Bazley's bounds for two particles on a sphere around a magnetic monopole, with inverse-quartic repulsion

Two charged particles on a sphere that is pierced evenly by four flux quanta have H = ½(π₁² + π₂²) + V, with V = 20/r⁴ along the chord r, for unit radius. The π are kinetic momenta, every Landau level is kept, and there is no Zeeman term. E is the lowest level with total angular momentum 0, whose states are spatially symmetric.

Bounds are rounded outwards (lower ones down, upper ones up). Gaps come from the printed numbers.

Write the state as f(r) times the free state in the lowest Landau level. On f, H = 2 + K + V, and means ⟨…⟩ have the weight r⁹ on [0, 2]. Here Krᵏ = ¼k(k + 10) rᵏ − k(k + 8) rᵏ⁻², so Kr² = −20 + 6r². ⟨Krᵏ⟩ = 0 gives ⟨r⁻⁴⟩ = 5/48, ⟨r⁻²⟩ = 5/16, ⟨r²⟩ = 10/3, ⟨r⁴⟩ = 80/7, ⟨r⁶⟩ = 40 and ⟨r⁸⟩ = 1280/9.

K has eigenfunctions f₀ = 1 and f₁ = 1 − (3/10)r², at 0 and 6, and ⟨f₁²⟩ = ⟨1 − (3/5)r² + (9/100)r⁴⟩ = 1 − 2 + 36/35 = 1/35. If P projects on the first n, Schwarz's inequality gives Bazley's V ≥ P(PV⁻¹P)⁻¹P. K plus this smaller operator is an n × n matrix with all other levels untouched, so its levels are lower bounds. V⁻¹ = r⁴/20 needs
⟨f₀|r⁴|f₀⟩ = ⟨r⁴⟩ = 80/7
⟨f₀|r⁴|f₁⟩ = ⟨r⁴ − (3/10)r⁶⟩ = 80/7 − 12 = −4/7
⟨f₁|r⁴|f₁⟩ = ⟨r⁴ − (3/5)r⁶ + (9/100)r⁸⟩ = 80/7 − 24 + 64/5 = 8/35.
Normalized, V⁻¹ ≈ [[0.5714, −0.1690], [−0.1690, 0.4000]], which is inverted before rounding.
n = 1 gives the level 20/(80/7) ≈ 1.750 < 6, so E − 2 ≥ 1.750.
For n = 2, inverting and adding K gives [[2.000, 0.845], [0.845, 8.857]], with lowest eigenvalue 5.4285 − √(3.4285² + 0.845²) ≈ 1.897 < 14, so E − 2 ≥ 1.897.

From above, ⟨1/r⁴ − (3/10)/r²⟩ = 5/48 − 3/32 = 1/96 and ⟨1/r⁴ − (3/5)/r² + 9/100⟩ = 5/48 − 3/16 + 9/100 = 1/150 give the Ritz matrix [[2.0833, 1.2325], [1.2325, 10.6667]], with lowest eigenvalue 6.375 − √(4.2917² + 1.2325²) ≈ 1.910. Here are the bounds on E − 2, with gaps relative to V's shift of this level, about 1.91.
n | lower | upper | gap
1 | 1.750 | 2.084 | 17%
2 | 1.897 | 1.910 | 0.68%
4 | 1.905720 | 1.905748 | 0.0015%
8 | 1.9057380 | 1.9057394 | 7.3×10⁻⁵%
16 | 1.90573890445 | 1.90573890520 | 3.9×10⁻⁸%
Altogether 3.90573890445 ≤ E ≤ 3.90573890520.